Band minimum with Rashba spin–orbit coupling, in a centred rectangular lattice with plane group c2mm

A spin-½ particle in the infinite plane has H = p² + 0.3 p₁σy − 0.3 p₂σx + V, where p₁ and p₂ are the components of −i∇ along ∇x and across it (on the side of ∇y), and

V = 1.5 C₁
C₁ = cos x cos y

The coordinates are the phases bᵢ·r of the conventional cell's reciprocal basis, so ∇² = ∂x² + 1.5∂y², with energies in units of ħ²b₁²/2m. Reciprocal vectors G = (h, j) have integer entries with h + j even, and |G|² = h² + 1.5j². Bound its least energy E₁ over all Bloch vectors.

Bounds are rounded outwards (lower ones down, upper ones up), and squared distances are rounded up. Percentages come from the printed numbers.

Term by term, V ≥ v = −(1.5×1) = −1.5. First bound E₀, the least energy of p² + V, whose eigenfunction is positive and so fully symmetric.

function | t = p² | mean square
f₁ = 1 | 0 | 1
f₂ = cos x cos y | 2.5 | 1/4
f₃ = cos 2x | 4 | 1/2
f₄ = cos 2y | 6 | 1/2
f₅ = cos 2x cos 2y | 10 | 1/4

C₁f₁ = f₂
Vf₁ = 1.5 f₂
C₁f₂ = (1/4) f₁ + (1/4) f₃ + (1/4) f₄ + (1/4) f₅
Vf₂ = 0.375 f₁ + 0.375 f₃ + 0.375 f₄ + 0.375 f₅

Orthogonal to f₁ and f₂, p² + V ≥ t + v ≥ 4 − 1.5 = 2.5. So E = −0.222 is a lower bound if the Schur complement of p² + V − E on f₁ and f₂ is nonnegative. Each other function lowers that by at most the product of its couplings over t + v − E, which leaves [[a, b], [b, c]], with
a = 0.222
c = 0.6805 − 0.0703125/2.722 − 0.0703125/4.722 − (9/256)/8.722 ≥ 0.6357
b = 0.375
As a > 0 and ac ≥ b², E₀ ≥ −0.222. From above, f₁ + u f₂ has energy (0.75 u + 0.625 u²)/(1 + 0.25 u²), and u = −0.55 gives E₀ ≤ −0.207. More functions give −0.21714 ≤ E₀ ≤ −0.21713.

Without V the least energy is min [p² − 0.3 |p|] = −0.0225, so E₁ ≥ −1.5225. Multiplying the minimizing spinor plane wave by that eigenfunction gives E₁ ≤ E₀ − 0.0225 ≤ −0.2396. Completing squares, H = (p₁ + 0.15σy)² + (p₂ − 0.15σx)² − 0.045 + V. A gauge field, even a matrix one, can't bring the kinetic energy below that of the spinor's modulus, so this diamagnetic inequality gives E₁ ≥ E₀ − 0.045 ≥ −0.2622. Or give a share s of p² to the spin terms and the rest to V, and add the two parts' least energies. These rows include the best of s = 0.1, 0.2, …, 0.9:

s | spin part ≥ | lattice part ≥ | E₁ ≥
0.1 | −0.2250 | −0.2394 | −0.4644
0.3 | −0.0750 | −0.3000 | −0.3750
0.5 | −0.0450 | −0.3974 | −0.4424

V's symmetries, with the spin turned to match, and time reversal leave 1/4 of the zone, a quadrilateral with corners Γ = (0, 0), (1, 0), (1, 1/6) and (0, 5/6). Keep 82 spinor waves, and use H ≥ p² − 0.3 |p| − 1.5 on the rest, with |p| ≥ |G| − max |k|, in a Schur complement at energy 1.1, to get a lower matrix. Cut the domain into cells, and let μ be the lower matrix's least eigenvalue at k, which is at most the lowest band there. For any point c, μ − |k − c|² is concave in k, so its least value at the corners bounds the whole cell. With rounded entries, eight triangles give E₁ ≥ −0.2856:

corners | μ there | c | squared distance to c | least difference
Γ, (1/2, 0), (1/2, 1/12) | −0.2244, −0.1414, −0.1357 | (0.17, 0.02) | 0.0295, 0.1095, 0.1150 | −0.2539
Γ, (1/2, 1/12), (1/4, 1/4) | −0.2244, −0.1357, −0.1935 | (0.16, 0.06) | 0.0310, 0.1165, 0.0623 | −0.2558
Γ, (1/2, 1/2), (0, 5/12) | −0.2244, 0.0384, −0.1426 | (0.14, 0.14) | 0.0490, 0.3240, 0.1345 | −0.2856
(0, 5/12), (1/2, 1/2), (0, 5/6) | −0.1426, 0.0384, 0.1994 | (0.08, 0.43) | 0.0067, 0.1838, 0.2505 | −0.1493
(1/4, 1/4), (1/2, 1/12), (1/2, 1/2) | −0.1935, −0.1357, 0.0384 | (0.31, 0.21) | 0.0060, 0.0602, 0.1623 | −0.1995
(1/2, 0), (1, 0), (1/2, 1/12) | −0.1414, 0.2726, −0.1357 | (0.5, 0.02) | 0.0006, 0.2506, 0.0061 | −0.1420
(1/2, 1/12), (1, 0), (1, 1/6) | −0.1357, 0.2726, 0.1994 | (1/2, 1/12) | 0, 0.2605, 0.2605 | −0.1357
(1/2, 1/12), (1, 1/6), (1/2, 1/2) | −0.1357, 0.1994, 0.0384 | (0.5, 0.15) | 0.0067, 0.2505, 0.1838 | −0.1454

Ritz's value at about (0.151, 0), found by the bisection below, gives E₁ ≤ −0.243881. The slack is the distance to the best upper bound, as a share of E₀ − E₁ ≈ 0.0268. Now bisect the worst cell repeatedly, each half keeping its parent's bound if that is better. Here the corner values and distances aren't rounded.

method | E₁ ≥ | slack | time
diamagnetic | −0.2622 | 68% | –
sharing, s = 0.3 | −0.3750 | 489% | –
two triangles | −0.3771 | 497% | 15 ms
eight triangles | −0.2769 | 123% | 82 ms
30 triangles | −0.24462 | 2.8% | 0.3 s
120 triangles | −0.243882 | 0.0037% | 1.4 s

So −0.243882 ≤ E₁ ≤ −0.243881. At Γ the band is at least −0.2244, so the minimum isn't there. The spin terms gain between 1.18 and 1.19 times what they do without V. At other couplings:

spin–orbit terms times | E₀ − E₁ | without V | a near-best k
0.5 | [0.0066, 0.0067] | 0.0056 | (0.08, 1×10⁻⁵)
1 | [0.0267, 0.0268] | 0.0225 | (0.15, 0)
1.5 | [0.0605, 0.0606] | 0.0506 | (0.23, 0)